Rydberg blockade on a 14-site fragment of the simple cubic lattice, at detuning Δ = 0

Among 14 atoms, the blockaded pairs are 1–3, 1–8, 2–5, 2–9, 3–4, 3–6, 3–10, 4–5, 4–11, 5–7, 5–12, 6–13, 7–14, 8–10, 9–12, 10–11, 10–13, 11–12, 12–14. No such pair may be doubly excited. In units of half the Rabi frequency, H = −Σ σˣᵢ − Δk on the allowed configurations, where k counts excited atoms and Δ = 0. Bound the lowest energy E₀.

Bounds, including those on Hψ/ψ, ⟨k⟩ and the cliques' levels, are rounded outwards (lower ones down, upper ones up). Widths come from the printed bounds.

Keeping the blockade only inside the cliques {1,8}, {2,9}, {3,10}, {4,11}, {5,12}, {6,13}, {7,14} enlarges the space, which can only lower the energy. Each clique is then a superatom whose drive grows as √size, with lowest level −√2 > −1.415, so E₀ ≥ −7×1.415 = −9.905.

Off-diagonal elements are ≤ 0, so E₀ ≥ min Hψ/ψ for any ψ > 0 (Barta). The N(k) configurations with k excitations leave at most F(k) atoms free to be excited. Take ψ = 0.71ᵏ. Then Hψ/ψ (last column) is lowest for an excited set that leaves the most free:
k | N | such a set | its free atoms | F | −k/0.71 − 0.71F ≥
0 | 1 | {} | {1…14} | 14 | −9.94
1 | 14 | {1} | {2,4,5,6,7,9…14} | 11 | −9.22
2 | 72 | {1,6} | {2,4,5,7,9,10,11,12,14} | 9 | −9.21
3 | 174 | {1,6,10} | {2,4,5,7,9,12,14} | 7 | −9.2
4 | 212 | {1,4,6,10} | {2,7,9,12,14} | 5 | −9.19
5 | 124 | {1,2,4,6,10} | {7,12,14} | 3 | −9.18
6 | 28 | {1,2,4,6,7,10} | {12} | 1 | −9.17
7 | 2 | {1,2,4,6,7,10,12} | {} | 0 | −9.86
So this ψ gives E₀ ≥ −9.94. From above, ψ = 0.65ᵏ weights the rows by N×0.4225ᵏ ≈ 1, 5.92, 12.9, 13.1, 6.76, 1.67, 0.159, 0.00481. The unrounded weights give ⟨k⟩ ≥ 2.587, so E₀ ≤ −(2/0.65)⟨k⟩ ≤ −7.96.

Now let ψ be any function of k. Barta gives E₀ ≥ −9.21 if every ratio r(k) = ψ(k+1)/ψ(k) has F(k)r(k) ≤ 9.21 − k/r(k−1). Rounding each down:
  r(0) = 9.21/14 → 0.657
  r(1) = (9.21 − 1/0.657)/11 → 0.698
  r(2) = (9.21 − 2/0.698)/9 → 0.704
  r(3) = (9.21 − 3/0.704)/7 → 0.706
  r(4) = (9.21 − 4/0.706)/5 → 0.708
  r(5) = (9.21 − 5/0.708)/3 → 0.715
  r(6) = (9.21 − 6/0.715)/1 → 0.818
and finally 9.21 − 7/0.818 ≈ 0.65 ≥ 0. This is a tridiagonal eigenproblem with squared off-diagonals (k+1)F(k) = 14, 22, 27, 28, 25, 18, 7. Rayleigh's upper bound replaces F(k) by its mean (k+1)N(k+1)/N(k), giving 14, 2²×72/14 ≈ 20.6, 3²×174/72 ≈ 21.8, 4²×212/174 ≈ 19.5, 5²×124/212 ≈ 14.6, 6²×28/124 ≈ 8.13, 7²×2/28 ≈ 3.50.

Barta's and Rayleigh's bounds, each optimized separately, with parameters counted after symmetry and widths relative to the 8.0842 that driving provably gains:
  ψ(k), from the two tridiagonal eigenvalues (7 parameters): [−9.2021, −7.9792], 15%
  a factor per excited atom (3 parameters): [−9.8995, −8.0077], 23%
  × a function of k (9 parameters): [−9.1865, −8.0179], 14%
  × a factor per free atom (12 parameters): [−8.3157, −8.0766], 3.0%
  × second-neighbour pair factors (16 parameters): [−8.2511, −8.0789], 2.1%
  eigenvector (all 627 configurations): [−8.0843, −8.0842]

Elsewhere ψ(k) gives [−3.04, −2.94] at Δ = −4, [−17.92, −16.05] at Δ = 2 and [−140.36, −140.17] at Δ = 20. For large Δ the ends approach −7Δ − 7/Δ and −7Δ − 3.50/Δ.